Two electrons on a ring with a sideways force

Two electrons (ħ = m = 1) move in the continuum on a ring of circumference 16, with −8 ≤ x ≤ 8, in the potential v(x) = −0.5 cos(πx/8). They have the softened Coulomb repulsion w(r) = 1/√(r² + 0.25) along the chord r = (16/π)|sin(πΔx/16)|. E is the lowest singlet without flux. What does a flux Φ of half a quantum do?

Bounds, including those on w and one-electron levels, are rounded outwards (lower ones down, upper ones up). Tabulated gaps come from the printed numbers.

The lowest one-electron levels are:
Φ | orbital | free wavenumber | energy to first order in v | certified at least
0 | 1 | 0 | 0 + 0 | −0.367
0 | 2, 3 | ±(1/8)π | 0.077 + 0 ± 0 | −0.110, 0.122
0 | 4, 5 | ±(1/4)π | 0.308 + 0 ± 0 | 0.334, 0.459
½ | 1, 2 | ±(1/16)π | 0.019 + 0 ± 0.250 | −0.367, −0.110
Dropping w gives E ≥ −2 × 0.367 = −0.734, and w ≥ w(16/π) ≥ 0.195 raises that to −0.539.

A preliminary trial state gives E ≤ −0.14. Bazley's inequality w ≥ P[P(w + c)⁻¹P]⁻¹P − c holds for any projection P and shift c > 0. If P keeps the orbital products with energy under the cutoff −0.14 + c, all others stay at or above −0.14, and a finite matrix gives the bound. For the orbitals (1,1) alone, ⟨w⟩ ≈ 0.884 would become 1/1.015 − 0.3 ≈ 0.685 at c = 0.3. The cutoff 0.16 keeps seven singlets and gives −0.147. The best trial state's main configurations in the first eight orbitals have these uncertified weights.
orbitals | energy | in that matrix's lowest state | in the best trial state
(1,1) | −2 × 0.367 = −0.734 | 0.6218 | 0.5977
(1,3) | −0.367 + 0.122 = −0.245 | 0.2043 | 0.2152
(2,2) | −2 × 0.110 = −0.220 | 0.1732 | 0.1830
(2,4) | −0.110 + 0.334 = 0.224 | left out | 0.0014
(3,3) | 2 × 0.122 = 0.244 | left out | 0.0009
(1,5) | −0.367 + 0.459 = 0.092 | 0.0007 | 0.0008
all others | – | under 0.0005 | 0.0010

Rayleigh–Ritz gives upper bounds, and gaps are relative to w's effect, 0.590.
c | cutoff | states | lower | upper | gap | time
0.3 | 0.16 | 7 | −0.1469 | −0.1409 | 1.0% | 20 ms
1 | 0.86 | 18 | −0.1452 | −0.1432 | 0.34% | 20 ms
3 | 2.86 | 63 | −0.14449 | −0.14411 | 0.064% | 30 ms
10 | 9.86 | 208 | −0.144351 | −0.144322 | 0.0049% | 50 ms
30 | 29.86 | 618 | −0.1443438 | −0.1443424 | 0.00024% | 0.36 s
So −0.1443438 ≤ E ≤ −0.1443424. Even without w, the enclosures of the orbital energies would leave a gap of 4.1×10⁻⁷. The trial state has ⟨w⟩ ≈ 0.384 and largest natural occupations 1.586, 0.369, 0.044, under 0.001.

The same method encloses the other states.
state | bound without w | main orbitals and weight | lower | upper | minus E
lowest triplet at Φ = 0 | −0.477 | (1,2), 93% | −0.116933 | −0.116921 | [0.0274094, 0.0274228]
lowest singlet at Φ = ½ | −0.734 | (1,1), 60% | −0.1441062 | −0.1441048 | [0.0002362, 0.0002390]
lowest triplet at Φ = ½ | −0.477 | (1,2), 93% | −0.117276 | −0.117262 | [0.0270664, 0.0270818]
The flux raises the ground state by between 0.0002362 and 0.0002390. The ground state is a singlet at both fluxes.

Other repulsions give:
w | ground state at Φ = 0 | at Φ = ½ | shift
0.1/√(r² + 0.25) | singlet [−0.64720, −0.64718] | singlet [−0.64719, −0.64718] | [−0.00001, 0.00002]
0.25/√(r² + 0.25) | singlet [−0.53212, −0.53211] | singlet [−0.53211, −0.53209] | [0.00000, 0.00003]
0.5/√(r² + 0.25) | singlet [−0.37334, −0.37332] | singlet [−0.37328, −0.37327] | [0.00004, 0.00007]
1.5/√(r² + 0.25) | singlet [0.02893, 0.02894] | singlet [0.02943, 0.02945] | [0.00049, 0.00052]